The best order of 7 unequal ions in a linear harmonic trap

7 classical particles move on the x axis: 5 of kind A (charge q = 2, trap energy x²), 1 of kind B (charge q = 3, trap energy 1.5x²) and 1 of kind C (charge q = 6, trap energy 3x²). A pair at distance r adds qq′/r. Find the order in the ground state, and enclose its energy E₀.

Bounds, including the cost of other orders, are rounded outwards (lower ones down, upper ones up), and the closest rival's energy down and its slack up. Percentages come from the printed bounds.

Clusters first. Write each trap energy as kx²/2. The k total 19, so Lagrange's identity bounds the trap energy below by Σ_pairs kk′r²/38, and each pair can be minimized alone.
pair | number | energy | best r | minimum
AA | 10 | (2/19)r² + 4/r | 2.668 | 2.2485
AB | 5 | (3/19)r² + 6/r | 2.668 | 3.3728
AC | 5 | (6/19)r² + 12/r | 2.668 | 6.7456
BC | 1 | (9/19)r² + 18/r | 2.668 | 10.1184
So E₀ ≥ 83.19. The sum of a triple's three such pair energies has the minimum (certified as below) AAA 7.526 (×10), ABA 9.915 (×10), ACA 16.872 (×10), ACB 21.844 (×5). Each pair lies in 5 triples, and dividing the total by 5 gives E₀ ≥ 90.47. The 35 clusters of 4, divided by 10, give 97.08. The 21 clusters of 5, divided by 10, give 102.07.

In a fixed order each pair energy is convex in x′ − x, so it lies above its tangent at trial positions, a constant force qq′/r². The particles then decouple. With G the net force on one from the others, minimizing kx²/2 − Gx gives E ≥ E_trial − Σ (kx − G)²/(2k) for that whole order. Take AAACBAA at −3.32, −2.3, −1.4, −0.15, 1.25, 2.28, 3.31. For each later particle, a row gives the distance, the pair energy and the force on that particle.
A₁ | 1.02, 3.9216, 3.845 | 1.92, 2.0833, 1.085 | 3.17, 3.7855, 1.194 | 4.57, 1.3129, 0.287 | 5.6, 0.7143, 0.128 | 6.63, 0.6033, 0.091
A₂ | 0.9, 4.4444, 4.938 | 2.15, 5.5814, 2.596 | 3.55, 1.6901, 0.476 | 4.58, 0.8734, 0.191 | 5.61, 0.713, 0.127
A₃ | 1.25, 9.6, 7.68 | 2.65, 2.2642, 0.854 | 3.68, 1.087, 0.295 | 4.71, 0.8493, 0.18
C₄ | 1.4, 12.8571, 9.184 | 2.43, 4.9383, 2.032 | 3.46, 3.4682, 1.002
B₅ | 1.03, 5.8252, 5.656 | 2.06, 2.9126, 1.414
A₆ | 1.03, 3.8835, 3.77
particle | G | kx | slack
A₁ | −6.63 | −6.64 | 2.5×10⁻⁵
A₂ | −4.483 | −4.6 | 0.0034
A₃ | −2.986 | −2.8 | 0.0086
C₄ | −0.748 | −0.9 | 0.0019
B₅ | 3.731 | 3.75 | 6.0×10⁻⁵
A₆ | 4.532 | 4.56 | 0.00020
A₇ | 6.584 | 6.62 | 0.00032
The rows' pair energies sum to 12.4209 + 13.3023 + 13.8005 + 21.2636 + 8.7378 + 3.8835, and the trap adds 36.8382. The minimum for AAACBAA is therefore in [110.232, 110.247].

trial for AAACBAA | lower | upper | gap/E₀
equal spacing 1.1 from −3.3, matched to the equilibrium | 92 | 112 | 18%
equilibrium rounded to 0.1 | 108.6 | 110.4 | 1.6%
equilibrium rounded to 0.01 | 110.232 | 110.247 | 0.014%
equilibrium rounded to 0.001 | 110.245728 | 110.245779 | 4.6×10⁻⁵%
Measured from the final upper bound, the cluster bounds leave 25%, 18%, 12% and 7.4%.

The closest rival, AAACABA, taken at −3.32, −2.3, −1.41, −0.16, 1.09, 2.09, 3.27, has the unbalanced forces −0.006, −0.014, −0.026, 0.207, −0.148, −0.017, 0.034, so it can't go below its energy less its slack, 110.400 − 0.010 = 110.39. Certifying all 21 orders (up to reflection) at their equilibria, in interval arithmetic, took 0.04 s. The table has the lowest 14 and the highest two.
rank | order | spacings | E, at least
1 | AAACBAA | 1.02, 0.89, 1.26, 1.40, 1.03, 1.03 | 110.245774
2 | AAACABA | 1.02, 0.89, 1.25, 1.24, 1.00, 1.18 | 110.399
3 | AAABCAA | 1.01, 0.87, 0.95, 1.37, 1.35, 1.05 | 110.539
4 | AABACAA | 1.02, 1.01, 0.94, 1.22, 1.35, 1.05 | 110.553
5 | AAAACBA | 1.01, 0.86, 0.82, 1.21, 1.47, 1.21 | 110.669
6 | AACAABA | 1.05, 1.35, 1.21, 0.81, 0.97, 1.17 | 110.796
7 | AAACAAB | 1.02, 0.89, 1.25, 1.23, 0.86, 1.09 | 110.878
8 | AAAACAB | 1.01, 0.86, 0.82, 1.21, 1.30, 1.13 | 111.062
9 | AACAAAB | 1.05, 1.35, 1.21, 0.80, 0.83, 1.08 | 111.30
10 | AAABACA | 1.00, 0.86, 0.93, 0.92, 1.23, 1.56 | 111.50
11 | AAAABCA | 1.00, 0.85, 0.80, 0.91, 1.38, 1.57 | 111.59
12 | AABAACA | 1.01, 1.00, 0.91, 0.79, 1.22, 1.56 | 111.61
13 | ABAAACA | 1.16, 0.96, 0.79, 0.79, 1.22, 1.56 | 111.88
14 | AAAAACB | 1.00, 0.85, 0.79, 0.79, 1.21, 1.63 | 111.92
20 | ABAAAAC | 1.16, 0.95, 0.77, 0.76, 0.79, 1.27 | 113.89
21 | BAAAAAC | 1.06, 0.81, 0.77, 0.76, 0.79, 1.26 | 114.41
The first equilibrium's energy is at most 110.245775. So 110.245774 ≤ E₀ ≤ 110.245775, and the ground state is AAACBAA. Any inequivalent order costs at least 0.15 more, about 0.14% of E₀.